Three-index conditions on a few orbitals: borole (C₄H₅B) with C1–H1 at 1.3 Å, (8e, 8o)

The model geometry is planar C2v, with these bond lengths in Å: C1–C2, C3–C4 1.34; C1–C4 1.49; B–C2, B–C3 1.58; C1–H1, C4–H5 1.08; C2–H2, C3–H4 1.08; B–H3 1.17. Angles: C3–B–C2 103°, H2–C2–B 130°, H1–C1–C2 127°. From there C1–H1 is set to 1.3 Å, the pieces moving rigidly. H is the Coulomb Hamiltonian of 8 electrons in the 8 natural orbitals of a ¹A′ CASSCF/6-31G solution, with 13 inner orbitals (12 a′, 1 a″) kept full. This finite model is defined by its integrals in double precision, and its lower bounds say nothing about the continuum.

Orbitals (Cs labels; main atomic weights):
1 (a′): σ(C3–C4, C1–C4); C4 2s 27%, C3 2p 24%, C4 2p 19%
2 (a′): σ(C3–C4, C1–C4); C4 2p 47%, C1 2p 18%, C3 2p 17%
3 (a′): σ(C1–H1); H1 1s 44%, C1 2p 44%
4 (a″): π(C3–C4); C3 2p 49%, C4 2p 47%
5 (a″): π*(C3–C4); C4 2p 50%, C3 2p 46%
6 (a′): σ*(C1–H1); H1 1s 52%, C1 2p 27%
7 (a′): σ*(C1–C4); C4 2s 33%, C1 2p 30%, C4 2p 16%
8 (a′): σ*(C3–C4); C4 2p 42%, C3 2p 24%, C3 2s 16%

The determinant Φ with occupations |22220000⟩ lies at −178.9140 hartree. E is H's lowest singlet eigenvalue, in millihartree (mEh) from there, and −E will be called the correlation energy. On which orbitals must T1 and T2′ be imposed to mend the DQG lower bound?

Energy bounds are rounded outwards (lower ones down, upper ones up). The gaps and percentages that follow come from the printed numbers.

⟨H⟩ is linear in the one- and two-electron density matrices (the moments), so its minimum under conditions that every state obeys is a lower bound, here certified in interval arithmetic. The minimizing moments are called the optimum. With annihilators a, occupations n = a†a and their total N, ⟨B†B⟩ ≥ 0 for any linear combination B of monomials aa (D), a†a† (Q) or a†a (G). For aaa (T1) or a†aa (T2), the three-electron terms cancel in ⟨B†B + BB†⟩ ≥ 0. T2′ is ⟨B†B + CC†⟩ ≥ 0, where C is of type a†aa and B adds single annihilators to it. The moments are spin-invariant, and obey the sum rules ⟨X(N − 8)⟩ = ⟨XS_z⟩ = 0 for X = 1 or a†a.

Full CI (924 ¹A′ functions) gives a state Ψ with the leading weights |22220000⟩ 0.925, |22202000⟩ 0.034, |22020200⟩ 0.014, |21211001⟩ 0.0051, |12211010⟩ 0.0032, |11220011⟩ 0.0023 and occupations 1.984, 1.980, 1.965, 1.917, 0.083, 0.035, 0.018, 0.018. Ψ proves E ≤ −102.194 and is numerically exact, so a lower bound's gap to that is its own slack. DQG gives E ≥ −109.65 in 0.3 s, a gap of 7.456 mEh, or 7.3% of the correlation energy.

Restricted to k orbitals, T1 and T2′ are matrices with one row for each operator, or k(2k² − k + 1) spin-adapted rows. The DQG optimum, with (uncertified) occupations 1.980, 1.978, 1.963, 1.908, 0.093, 0.036, 0.021, 0.020, violates them by over 10⁻⁵ on 1 of the 28 pairs, 33 of the 56 triples and 68 of the 70 quadruples of orbitals. An eigenvalue is the least value of a condition's mean square over B with coefficients of norm 1. Each line below adds the conditions on one of the most violated sets to DQG, or on all sets of a size at once, as separate matrices.
orbitals | rows | lowest eigenvalue | E ≥ | DQG gap closed
{3,4} | 14 | −0.0014 | −109.65 | 0%
{3,4,5} | 48 | −0.0016 | −109.65 | 0%
{1,3,4} | 48 | −0.0016 | −109.65 | 0%
{3,4,8} | 48 | −0.0016 | −109.65 | 0%
{1,2,3,6} | 116 | −0.0032 | −109.50 | 2.0%
{1,2,7,8} | 116 | −0.0031 | −109.15 | 6.7%
{1,3,6,7} | 116 | −0.0030 | −109.46 | 2.5%
{3,4,5,6} | 116 | −0.0029 | −109.63 | 0.3%
all pairs | 392 | – | −109.65 | 0%
all triples | 2688 | – | −109.46 | 2.5%
all quadruples | 8120 | – | −108.03 | 22%

Now grow the best of those quadruples, 1, 2 [σ(C3–C4, C1–C4)], 7 [σ*(C1–C4)] and 8 [σ*(C3–C4)], by adding each time the orbital that exposes the lowest eigenvalue. The DQG optimum violates T1 on the set. Take B₁ = a₈↑a₁↓a₁↑, B₂ = a₇↑a₂↑a₁↓ and B₃ = a₇↓a₂↑a₁↑ (braces are anticommutators).
rounded mean of | Ψ | DQG
{B₁†, B₁} = n₁↑n₁↓n₈↑ + (1−n₁↑)(1−n₁↓)(1−n₈↑) = 1 − n₁↑ − n₁↓ − n₈↑ + n₁↑n₁↓ + n₁↑n₈↑ + n₁↓n₈↑ | 0.0076 | 0.0093
{B₂†, B₂} = n₁↓n₂↑n₇↑ + (1−n₁↓)(1−n₂↑)(1−n₇↑) | 0.0049 | 0.0023
{B₃†, B₃} = n₁↑n₂↑n₇↓ + (1−n₁↑)(1−n₂↑)(1−n₇↓) | 0.0028 | 0.0016
{B₁†, B₂} = −[n₁↓ + (1−n₁↓)]a†₁↑a†₈↑a₇↑a₂↑ = −a†₁↑a†₈↑a₇↑a₂↑ | 0.0046 | 0.0048
{B₁†, B₃} = [n₁↑ + (1−n₁↑)]a†₁↓a†₈↑a₇↓a₂↑ = a†₁↓a†₈↑a₇↓a₂↑ | −0.0020 | −0.0029
{B₂†, B₃} = [n₂↑ + (1−n₂↑)]a†₁↓a†₇↑a₇↓a₁↑ = a†₁↓a†₇↑a₇↓a₁↑ | −0.0012 | 0.0002
For B = B₁ − B₂ + B₃, the last column gives ⟨B†B + BB†⟩ = 0.0093 + 0.0023 + 0.0016 − 2×0.0048 − 2×0.0029 − 2×0.0002 = −0.0026, against 0.0045 in Ψ.
The DQG optimum violates T2′ on the set. Take B₁ = a†₂↓a₈↑a₁↑, B₂ = a†₂↓a₇↑a₂↑ and B₃ = a†₂↓a₈↑a₂↑.
rounded mean of | Ψ | DQG
{B₁†, B₁} = n₁↑(1−n₂↓)n₈↑ + (1−n₁↑)n₂↓(1−n₈↑) = n₂↓ − n₁↑n₂↓ + n₁↑n₈↑ − n₂↓n₈↑ | 0.00678 | 0.00772
{B₂†, B₂} = n₂↑(1−n₂↓)n₇↑ + (1−n₂↑)n₂↓(1−n₇↑) | 0.00607 | 0.00360
{B₃†, B₃} = n₂↑(1−n₂↓)n₈↑ + (1−n₂↑)n₂↓(1−n₈↑) | 0.00330 | 0.00119
{B₁†, B₂} = [(1−n₂↓) + n₂↓]a†₁↑a†₈↑a₇↑a₂↑ = a†₁↑a†₈↑a₇↑a₂↑ | −0.00464 | −0.00478
{B₁†, B₃} = [(1−n₂↓)n₈↑ − n₂↓(1−n₈↑)]a†₁↑a₂↑ = −(n₂↓ − n₈↑)a†₁↑a₂↑ | −0.00131 | −0.00131
{B₂†, B₃} = [n₂↑(1−n₂↓) − (1−n₂↑)n₂↓]a†₇↑a₈↑ = (n₂↑ − n₂↓)a†₇↑a₈↑ | −0.00016 | −0.00051
For B = 2B₁ + 3B₂ + 3B₃, the last column gives ⟨B†B + BB†⟩ = 4×0.00772 + 9×0.00360 + 9×0.00119 − 12×0.00478 − 12×0.00131 − 18×0.00051 = −0.00827, against 0.03717 in Ψ. With 116 rows on {1,2,7,8} (0.4 s), E ≥ −109.15: 6.7% of the DQG gap is closed.

Adding orbital 3, 4, 5 or 6 would expose an eigenvalue of −0.0031, −0.0020, −0.0013 or −0.0033, so 6 [σ*(C1–H1)] is next. The previous optimum violates T1 on the enlarged set. Take B₁ = a₈↑a₆↑a₂↑ and B₂ = a₈↑a₇↑a₂↑.
rounded mean of | Ψ | optimum
{B₁†, B₁} = n₂↑n₆↑n₈↑ + (1−n₂↑)(1−n₆↑)(1−n₈↑) = 1 − n₂↑ − n₆↑ − n₈↑ + n₂↑n₆↑ + n₂↑n₈↑ + n₆↑n₈↑ | 0.00307 | 0.00351
{B₂†, B₂} = n₂↑n₇↑n₈↑ + (1−n₂↑)(1−n₇↑)(1−n₈↑) | 0.00128 | 0.00100
{B₁†, B₂} = [n₂↑n₈↑ − (1−n₂↑)(1−n₈↑)]a†₆↑a₇↑ = −(1 − n₂↑ − n₈↑)a†₆↑a₇↑ | −0.00133 | −0.00209
In the last column the cross term's size exceeds the Cauchy–Schwarz limit √(0.00351×0.00100) = 0.00187. For B = B₁ + 2B₂, ⟨B†B + BB†⟩ = 0.00351 + 4×0.00100 − 4×0.00209 = −0.00085, against 0.00287 in Ψ.
The previous optimum violates T2′ on the enlarged set. Take B₁ = n₆↑a₁↑, B₂ = n₆↓a₁↑ and B₃ = a†₆↓a₆↑a₁↓.
rounded mean of | Ψ | optimum
{B₁†, B₁} = n₁↑n₆↑ + (1−n₁↑)n₆↑ = n₆↑ | 0.0176 | 0.0183
{B₂†, B₂} = n₁↑n₆↓ + (1−n₁↑)n₆↓ | 0.0176 | 0.0183
{B₃†, B₃} = n₁↓n₆↑(1−n₆↓) + (1−n₁↓)(1−n₆↑)n₆↓ | 0.0015 | 0.0002
{B₁†, B₂} = n₁↑n₆↑n₆↓ + (1−n₁↑)n₆↑n₆↓ = n₆↑n₆↓ | 0.0161 | 0.0170
{B₁†, B₃} = a†₆↓a₆↑a₁↓a†₁↑a†₆↑a₆↑ = −a†₁↑a†₆↓a₆↑a₁↓ | 0.0000 | −0.0011
{B₂†, B₃} = a†₁↑a†₆↓a₆↓a†₆↓a₆↑a₁↓ = a†₁↑a†₆↓a₆↑a₁↓ | 0.0000 | 0.0011
For B = B₁ − B₂ + 2B₃, the last column gives ⟨B†B + BB†⟩ = 0.0183 + 0.0183 + 4×0.0002 − 2×0.0170 − 4×0.0011 − 4×0.0011 = −0.0054, against 0.0090 in Ψ. With 230 rows on {1,2,6,7,8} (0.6 s), E ≥ −108.49: 16% of the DQG gap is closed.

Adding orbital 3, 4 or 5 would expose an eigenvalue of −0.0056, −0.0023 or −0.0018, so 3 [σ(C1–H1)] is next. The previous optimum violates T1 on the enlarged set. Take B₁ = a₆↑a₂↑a₁↑ and B₂ = a₆↑a₃↑a₂↑.
rounded mean of | Ψ | optimum
{B₁†, B₁} = n₁↑n₂↑n₆↑ + (1−n₁↑)(1−n₂↑)(1−n₆↑) = 1 − n₁↑ − n₂↑ − n₆↑ + n₁↑n₂↑ + n₁↑n₆↑ + n₂↑n₆↑ | 0.01588 | 0.01232
{B₂†, B₂} = n₂↑n₃↑n₆↑ + (1−n₂↑)(1−n₃↑)(1−n₆↑) | 0.00046 | 0.00008
{B₁†, B₂} = −[n₂↑n₆↑ − (1−n₂↑)(1−n₆↑)]a†₁↑a₃↑ = (1 − n₂↑ − n₆↑)a†₁↑a₃↑ | −0.00117 | −0.00213
In the last column the cross term's size exceeds the Cauchy–Schwarz limit √(0.01232×0.00008) = 0.00099. For B = B₁ + 4B₂, ⟨B†B + BB†⟩ = 0.01232 + 16×0.00008 − 8×0.00213 = −0.00344, against 0.01388 in Ψ.
The previous optimum violates T2′ on the enlarged set. Take B₁ = a†₂↓a₇↑a₃↑, B₂ = a†₂↓a₆↑a₃↑ and B₃ = a†₆↓a₇↑a₆↑.
rounded mean of | Ψ | optimum
{B₁†, B₁} = (1−n₂↓)n₃↑n₇↑ + n₂↓(1−n₃↑)(1−n₇↑) = n₂↓ − n₂↓n₃↑ − n₂↓n₇↑ + n₃↑n₇↑ | 0.01836 | 0.01585
{B₂†, B₂} = (1−n₂↓)n₃↑n₆↑ + n₂↓(1−n₃↑)(1−n₆↑) | 0.00162 | 0.00145
{B₃†, B₃} = n₆↑(1−n₆↓)n₇↑ + (1−n₆↑)n₆↓(1−n₇↑) | 0.00072 | 0.00069
{B₁†, B₂} = [(1−n₂↓)n₃↑ − n₂↓(1−n₃↑)]a†₇↑a₆↑ = −(n₂↓ − n₃↑)a†₇↑a₆↑ | 0.00354 | 0.00393
{B₁†, B₃} = [n₇↑ + (1−n₇↑)]a†₃↑a†₆↓a₆↑a₂↓ = a†₃↑a†₆↓a₆↑a₂↓ | −0.00050 | −0.00057
{B₂†, B₃} = −[n₆↑ + (1−n₆↑)]a†₃↑a†₆↓a₇↑a₂↓ = −a†₃↑a†₆↓a₇↑a₂↓ | −0.00036 | −0.00111
For B = B₁ − 3B₂ − 3B₃, the last column gives ⟨B†B + BB†⟩ = 0.01585 + 9×0.00145 + 9×0.00069 − 6×0.00393 + 6×0.00057 − 18×0.00111 = −0.00503, against 0.01470 in Ψ. With 402 rows on {1,2,3,6,7,8} (1.7 s), E ≥ −106.34: 44% of the DQG gap is closed.

Adding orbital 4 or 5 would expose an eigenvalue of −0.0039 or −0.0040, so 5 [π*(C3–C4)] is next. With 644 rows on {1,2,3,5,6,7,8} (2.4 s), E ≥ −105.45: 56% of the DQG gap is closed.

Orbital 4 [π(C3–C4)] comes last. With 968 rows on {1,2,3,4,5,6,7,8} (4.5 s), E ≥ −102.408: 97% of the DQG gap is closed, and 0.214 mEh (0.21% of the correlation energy) is left.

Leaving one orbital out loses part of the full gain, from DQG to T1 and T2′ on all orbitals:
orbital | occupation in Ψ | E ≥ | share of the full gain lost
1 [σ(C3–C4, C1–C4)] | 1.984 | −107.18 | 66%
2 [σ(C3–C4, C1–C4)] | 1.980 | −107.40 | 69%
3 [σ(C1–H1)] | 1.965 | −105.81 | 47%
4 [π(C3–C4)] | 1.917 | −105.45 | 42%
5 [π*(C3–C4)] | 0.083 | −105.44 | 42%
6 [σ*(C1–H1)] | 0.035 | −105.29 | 40%
7 [σ*(C1–C4)] | 0.018 | −107.56 | 71%
8 [σ*(C3–C4)] | 0.018 | −106.53 | 57%

So 7 of the 8 orbitals, with 67% of the rows, bring 58% of what all 8 gain.